Two strictly correlated electrons in a super-Gaussian cloud with a power-law core

In continuous three-dimensional space, two electrons have a density ρ that is the sum of a part ∝ (1 + r²/4)⁻⁵, holding 1.2, and a part ∝ exp(−r³/27), holding 0.8. Pairs at distance d repel with w = 1/d. V is the least mean repulsion of any plan, a joint distribution of the two positions with density ρ.

Bounds on the repulsion are rounded outwards (lower ones down, upper ones up). Gaps come from the printed numbers.

The distance is at most r₁ + r₂, with equality on opposite sides of the centre. Its mean is therefore at most ∫rρ ≈ 1.2·1.358 + 0.8·2.679 ≈ 3.773, and as w is falling and convex, V ≥ w(∫rρ) ≥ 0.265. Placing the second electron at −r₁ gives V ≤ ∫ρ/(4r) ≤ 0.396. Convexity also makes it best to match small radii with large ones, since swapping partners brings two distances closer together whenever one pair has both larger radii. With N(r) the mean number within r, the optimal plan has N(r₁) = t and N(r₂) = 2 − t, for t uniform in (0, 1). The two radii meet at r = 1.66.

To bound its energy, cut t into K equal slices. Since w is convex, a pair's mean repulsion in a slice is at least w at its mean distance (Jensen), and at most the chord of w there, drawn across all distances that the positions' ranges allow (w at the least, if they are unbounded). For K = 5, with the chords from unrounded radii:
t | inner radius | outer radius | mean distance | repulsion ≥ | ≤
0 to 0.2 | 0 to 0.687 | 3.43 to ∞ | 0.4968 + 4.029 | 0.2209 | 0.2916
0.2 to 0.4 | 0.687 to 0.937 | 2.82 to 3.43 | 0.8166 + 3.107 | 0.2548 | 0.2580
0.4 to 0.6 | 0.937 to 1.16 | 2.36 to 2.82 | 1.050 + 2.583 | 0.2752 | 0.2778
0.6 to 0.8 | 1.16 to 1.40 | 1.98 to 2.36 | 1.28 + 2.16 | 0.2906 | 0.2930
0.8 to 1 | 1.40 to 1.66 | 1.66 to 1.98 | 1.5263 + 1.8153 | 0.2992 | 0.3016

Averaging over the slices, with the last upper bound standing for V in gap/V:
K | V ≥ | V ≤ | gap/V | time
1 | 0.265 | 0.602 | 125% | <0.01 s
2 | 0.267 | 0.348 | 30% | <0.01 s
5 | 0.26814 | 0.28440 | 6.1% | 0.01 s
20 | 0.26848 | 0.27046 | 0.74% | 0.04 s
100 | 0.268533 | 0.268776 | 0.090% | 0.2 s
500 | 0.268544 | 0.268590 | 0.017% | 0.9 s

The dual certificate is the Kantorovich potential u, with u′(r) = w′(r + f), where f is the partner's radius, and u(∞) = 0. Then u(r₁) + u(r₂) − w(d) is greatest on the plan, where it equals 0.510, so V = ∫ρu − 0.510. Uncertified values:
r | N(r) | f | w(r + f) | u(r) | u(f)
0.23 | 0.010 | 5.02 | 0.190 | 0.504 | 0.196
0.41 | 0.052 | 4.26 | 0.214 | 0.497 | 0.227
0.61 | 0.149 | 3.64 | 0.235 | 0.486 | 0.258
0.82 | 0.301 | 3.094 | 0.255 | 0.474 | 0.291
0.99 | 0.447 | 2.705 | 0.271 | 0.462 | 0.318
1.2 | 0.633 | 2.291 | 0.286 | 0.446 | 0.350
1.3 | 0.719 | 2.12 | 0.292 | 0.437 | 0.364
1.5 | 0.881 | 1.84 | 0.299 | 0.420 | 0.389
1.7 | 1.026 | 1.626 | 0.301 | 0.402 | 0.408
2.2 | 1.321 | 1.25 | 0.290 | 0.358 | 0.441
2.8 | 1.591 | 0.947 | 0.267 | 0.311 | 0.465
3.6 | 1.842 | 0.625 | 0.237 | 0.261 | 0.486